A ground-state mean from energy bounds: a compass model on an infinite chain of corner-sharing squares

Each site has a spin ½ with Pauli matrices X, Y, Z, and a string is a product of these. H is the sum of h over all shifts of the site numbers by multiples of 3. Its ground-state energy is e₀ for each copy of h. Enclose ⟨O⟩ in any ground state that those shifts leave unchanged, for
  (a) h = 2X₁X₂ + 2Y₁Y₃ + X₂X₄ + 2Z₃Z₄
    O = −Z₃Z₄
  (b) h = −3X₁X₂ − 3X₁X₃ − Z₂Z₄ + Y₃Y₄
    O = −Y₃Y₄
  (c) h = −Z₁Z₂ − X₁X₃ − X₂X₄ − Y₃Y₄
    O = Z₁Z₂

Bounds are rounded outwards (lower ones down, upper ones up). Percentages come from the rounded numbers as printed.

(a) For an upper bound, take the state (unnormalized, with Z = 1 on ↑), repeated every three sites:
  |↑↑↑⟩ + 5|↑↑↓⟩ − |↑↓↑⟩ − 5|↑↓↓⟩ − |↓↑↑⟩ + 3|↓↑↓⟩ + |↓↓↑⟩ − 3|↓↓↓⟩ on sites 1, 2 and 3, with ⟨X₁⟩ = 7/9, ⟨Z₁⟩ = 4/9, ⟨X₂⟩ = −1, ⟨Z₃⟩ = −8/9, ⟨X₁X₂⟩ = −7/9, ⟨Y₁Y₃⟩ = −4/9
A term's mean is the product of its parts' means in the blocks. This gives ⟨h⟩ = 2·(−7/9) + 2·(−4/9) + (−1)·(7/9) + 2·(−8/9)·(4/9) = −325/81 ≤ −4.0123.

From here on, consider only states that H's shifts leave unchanged, so that a string and its shifts have the same mean. If K = h + λO has ⟨K⟩ ≥ L in every such state, then in a ground state λ⟨O⟩ is at least L minus the trial energy.

For λ = 1, K = 2X₁X₂ + 2Y₁Y₃ + X₂X₄ + Z₃Z₄. On any set of mutually anticommuting strings P, Σ⟨P⟩² ≤ 1, because the operator Σ⟨P⟩P has the mean Σ⟨P⟩² and squares to that same number. These inequalities can be added with weights. The weighted sets
  1 × {X₂X₄, Z₃Z₄, Y₄Y₆}
  2 × {Z₃Z₄, X₄X₅, Y₄Y₆}
add up to 2⟨X₁X₂⟩² + 3⟨Y₁Y₃⟩² + ⟨X₂X₄⟩² + 3⟨Z₃Z₄⟩² ≤ 3. By Cauchy–Schwarz, with each squared coupling divided by its coefficient in that sum,
  ⟨K⟩² ≤ 3·(4/2 + 4/3 + 1 + 1/3) = 14,
so ⟨O⟩ ≥ (−√14 + 4.0123) ≥ 0.270.

For λ = −3/2, K = 2X₁X₂ + 2Y₁Y₃ + X₂X₄ + (7/2)Z₃Z₄. The weighted sets
  1 × {X₂X₄, Z₃Z₄, Y₄Y₆}
  2 × {Z₃Z₄, X₄X₅, Y₄Y₆}
add up to 2⟨X₁X₂⟩² + 3⟨Y₁Y₃⟩² + ⟨X₂X₄⟩² + 3⟨Z₃Z₄⟩² ≤ 3. By Cauchy–Schwarz,
  ⟨K⟩² ≤ 3·(4/2 + 4/3 + 1 + (49/4)/3) = 101/4,
so ⟨O⟩ ≤ (√(101/4) − 4.0123)/(3/2) ≤ 0.676.

Hence 0.270 ≤ ⟨O⟩ ≤ 0.676, which is 20% of [−1, 1]. Numerically (uncertified, on a ring of 12 sites) ⟨O⟩ ≈ 0.446.

(b) For an upper bound, take the uniform mixture with X₁X₂ = X₁X₃ = 1, repeated every three sites. Only products of the fixed strings have nonzero means, so ⟨Z₂Z₄⟩ = ⟨Y₃Y₄⟩ = 0. This gives ⟨h⟩ = −3 − 3 = −6.

For λ = 3/2, K = −3X₁X₂ − 3X₁X₃ − Z₂Z₄ − (1/2)Y₃Y₄. The weighted sets
  1 × {Z₂Z₄, Y₃Y₄, X₄X₅}
  1 × {Z₂Z₄, Y₃Y₄, X₄X₆}
add up to ⟨X₁X₂⟩² + ⟨X₁X₃⟩² + 2⟨Z₂Z₄⟩² + 2⟨Y₃Y₄⟩² ≤ 2. By Cauchy–Schwarz,
  ⟨K⟩² ≤ 2·(9 + 9 + 1/2 + (1/4)/2) = 149/4,
so ⟨O⟩ ≥ (−√(149/4) + 6)/(3/2) ≥ −0.069.

For λ = −3/2, K = −3X₁X₂ − 3X₁X₃ − Z₂Z₄ + (5/2)Y₃Y₄. The weighted sets
  1 × {Z₂Z₄, Y₃Y₄, X₄X₅}
  1 × {Z₂Z₄, Y₃Y₄, X₄X₆}
add up to ⟨X₁X₂⟩² + ⟨X₁X₃⟩² + 2⟨Z₂Z₄⟩² + 2⟨Y₃Y₄⟩² ≤ 2. By Cauchy–Schwarz,
  ⟨K⟩² ≤ 2·(9 + 9 + 1/2 + (25/4)/2) = 173/4,
so ⟨O⟩ ≤ (√(173/4) − 6)/(3/2) ≤ 0.385.

Hence −0.069 ≤ ⟨O⟩ ≤ 0.385, which is 23% of [−1, 1]. Numerically ⟨O⟩ ≈ 0.111.

(c) For an upper bound, start from the uniform mixture with X₁X₃ = X₂X₄ = 1, repeated every three sites. With c = cos θ and s = sin θ, U = exp(iθG/2) has U†PU = cP + i·sPG if P anticommutes with G. Apply U, with all its repeats, in turn for
  G = X₂Y₃Z₄, c₁ = 24/25, s₁ = −7/25
  G = Y₁Z₂X₃, c₂ = 24/25, s₂ = 7/25
Only products of the fixed strings have nonzero means in the starting state, so ⟨Z₁Z₂⟩ = c₁²s₂ = 4032/15625, ⟨X₁X₃⟩ = c₁²c₂ = 13824/15625, ⟨X₂X₄⟩ = c₁c₂² = 13824/15625, ⟨Y₃Y₄⟩ = −s₁c₂ = 168/625. This gives ⟨h⟩ = −4032/15625 − 13824/15625 − 13824/15625 − 168/625 = −7176/3125 ≤ −2.2963.

For λ = 1, K = −X₁X₃ − X₂X₄ − Y₃Y₄. The weighted sets
  1 × {X₁X₃, Y₃Y₄}
  1 × {X₂X₄, Y₃Y₄}
add up to ⟨X₁X₃⟩² + ⟨X₂X₄⟩² + 2⟨Y₃Y₄⟩² ≤ 2. By Cauchy–Schwarz,
  ⟨K⟩² ≤ 2·(1 + 1 + 1/2) = 5,
so ⟨O⟩ ≥ (−√5 + 2.2963) ≥ 0.060.

For λ = −1, K = −2Z₁Z₂ − X₁X₃ − X₂X₄ − Y₃Y₄. The weighted sets
  1 × {X₂X₄, Y₃Y₄, Z₄Z₅}
  1 × {Y₃Y₄, Z₄Z₅, X₄X₆}
add up to 2⟨Z₁Z₂⟩² + ⟨X₁X₃⟩² + ⟨X₂X₄⟩² + 2⟨Y₃Y₄⟩² ≤ 2. By Cauchy–Schwarz,
  ⟨K⟩² ≤ 2·(4/2 + 1 + 1 + 1/2) = 9,
so ⟨O⟩ ≤ (√9 − 2.2963) ≤ 0.704.

Hence 0.060 ≤ ⟨O⟩ ≤ 0.704, which is 32% of [−1, 1]. Numerically ⟨O⟩ ≈ 0.342.